Densest packings on the square lattice that avoid given separations

The infinite square lattice consists of the integer points (x, y), with metric R² = x² + y². Each site has an occupation n = 0 or 1. Pairs fall into symmetry classes, and no two particles may form a pair of an excluded class.

class | R² | example | pairs per site
3 | 4 | (0,0) to (2,0) | 2
4 | 5 | (0,0) to (2,1) | 4
6 | 9 | (0,0) to (3,0) | 2
7 | 10 | (0,0) to (3,1) | 4
8 | 13 | (0,0) to (3,2) | 4

Bound the greatest density θ of this hard-core gas, over all configurations, when the excluded classes are {3, 4}, {3, 4, 6}, {3, 4, 6, 7} or {3, 4, 6, 7, 8}.

An inequality that holds in every state of a small cluster can be averaged over all the cluster's symmetry images. That makes it a linear constraint on θ = ⟨n⟩ and on each class's P = ⟨nᵢnⱼ⟩ in any configuration, periodic or not. Below, a, b, c, … are the values on a cluster's sites, in order, and brackets give the classes of their pairs.

Excluding {3, 4}.
On the pair a (0,0), b (2,0) [excluded], ⟨(1−a)(1−b)⟩ = 1 − 2θ ≥ 0. Hence θ ≤ 1/2.
On the triangle a (0,0), b (2,0), c (1,2) [all pairs excluded], only one particle fits, so 1 − 3θ ≥ 0. Hence θ ≤ 1/3.
On a (1,−1), b (−1,0), c (1,0), d (3,0), e (0,1), f (1,1), g (2,1), k (0,2), l (2,2), add these lines, whose means follow the arrows:
  −f − 2(b + c + d + e + g + k + l) → −15θ
  ef + fg − 2ac → 0, in a further class 1, with R² = 1
  2(bg + de) − 2(ak + al) → 0, in a further class 7, with R² = 10
Over 37 allowed states the least sum is −4, so 4 − 15θ ≥ 0. Hence θ ≤ 4/15.
With particles only where 4x − y ≡ 0, 1, 4, 5 mod 15 (15-site cell), θ = 4/15 is attained.

Excluding {3, 4, 6}.
On a (0,−1), b (1,0), c (2,0), d (0,1) [ac, ad, cd excluded; bc in class 1; ab, bd in a further class 2, with R² = 2], the integer N = a−b+c+d has ⟨N⟩ = 2θ and ⟨N²⟩ = 4θ − 2P₁ − 4P₂, so N(N−1) ≥ 0 gives θ − P₁ − 2P₂ ≥ 0. On a (1,−1), b (0,0), c (2,0), d (0,1), e (2,1), f (1,2) [ad, ae, af, bc, be, bf, cd, cf, de excluded; bd, ce in 1; ab, ac, df, ef in 2], N = a+b+c+d+e+f has ⟨N⟩ = 6θ and ⟨N²⟩ = 6θ + 4P₁ + 8P₂, so (N−1)(N−2) ≥ 0 gives 1 − 6θ + 2P₁ + 4P₂ ≥ 0. Adding these two with weights 2 and 1 cancels P₁ and P₂ and leaves 1 − 4θ ≥ 0. Hence θ ≤ 1/4.
With particles only where x − y ≡ 0 mod 4 (4-site cell), θ = 1/4 is attained.

Excluding {3, 4, 6, 7}.
On a (0,−1), b (2,−1), c (−1,0), d (0,0), e (2,0), f (−1,1), g (0,1), k (1,1), l (2,1), m (−1,2), o (1,2), p (3,2), r (1,3), add:
  2f − (a + b + d + e + k + l + o) − 2(m + r) → −9θ
  kl + or − 2cf → 0, in class 1
  lp − cg → 0, in class 2
  dp + em − 2bf → 0, in a further class 8, with R² = 13
  ar + br − 2fp → 0, in a further class 10, with R² = 17
  bm − ap → 0, in a further class 11, with R² = 18
Over 80 allowed states the least sum is −2, so 2 − 9θ ≥ 0. Hence θ ≤ 2/9.
With particles only at (0,−1), (−1,0), (0,0), (2,2), with periods (3,3), (3,−3) (18-site 3√2×3√2 cell), θ = 2/9 is attained.

Excluding {3, 4, 6, 7, 8}.
On a (1,−1), b (−1,0), c (0,0), d (2,0), e (3,0), f (1,1), g (−1,2), k (3,2), l (0,3), m (1,3), o (2,3), add:
  −(f + g + k + l + m + o) → −6θ
  lm + mo − (bc + de) → 0, in class 1
  gl + ko − (ac + ad) → 0, in class 2
  gk − be → 0, in a further class 9, with R² = 16
Over 35 allowed states the least sum is −1, so 1 − 6θ ≥ 0. Hence θ ≤ 1/6.
With particles only where x − y ≡ 0 mod 6 (6-site cell), θ = 1/6 is attained.

excluded classes | sites in the largest cluster that the bound uses | upper bound | packing's density | gap relative to that density
{3, 4} | 9 | 4/15 | 4/15 | 0
{3, 4, 6} | 6 | 1/4 | 1/4 | 0
{3, 4, 6, 7} | 13 | 2/9 | 2/9 | 0
{3, 4, 6, 7, 8} | 11 | 1/6 | 1/6 | 0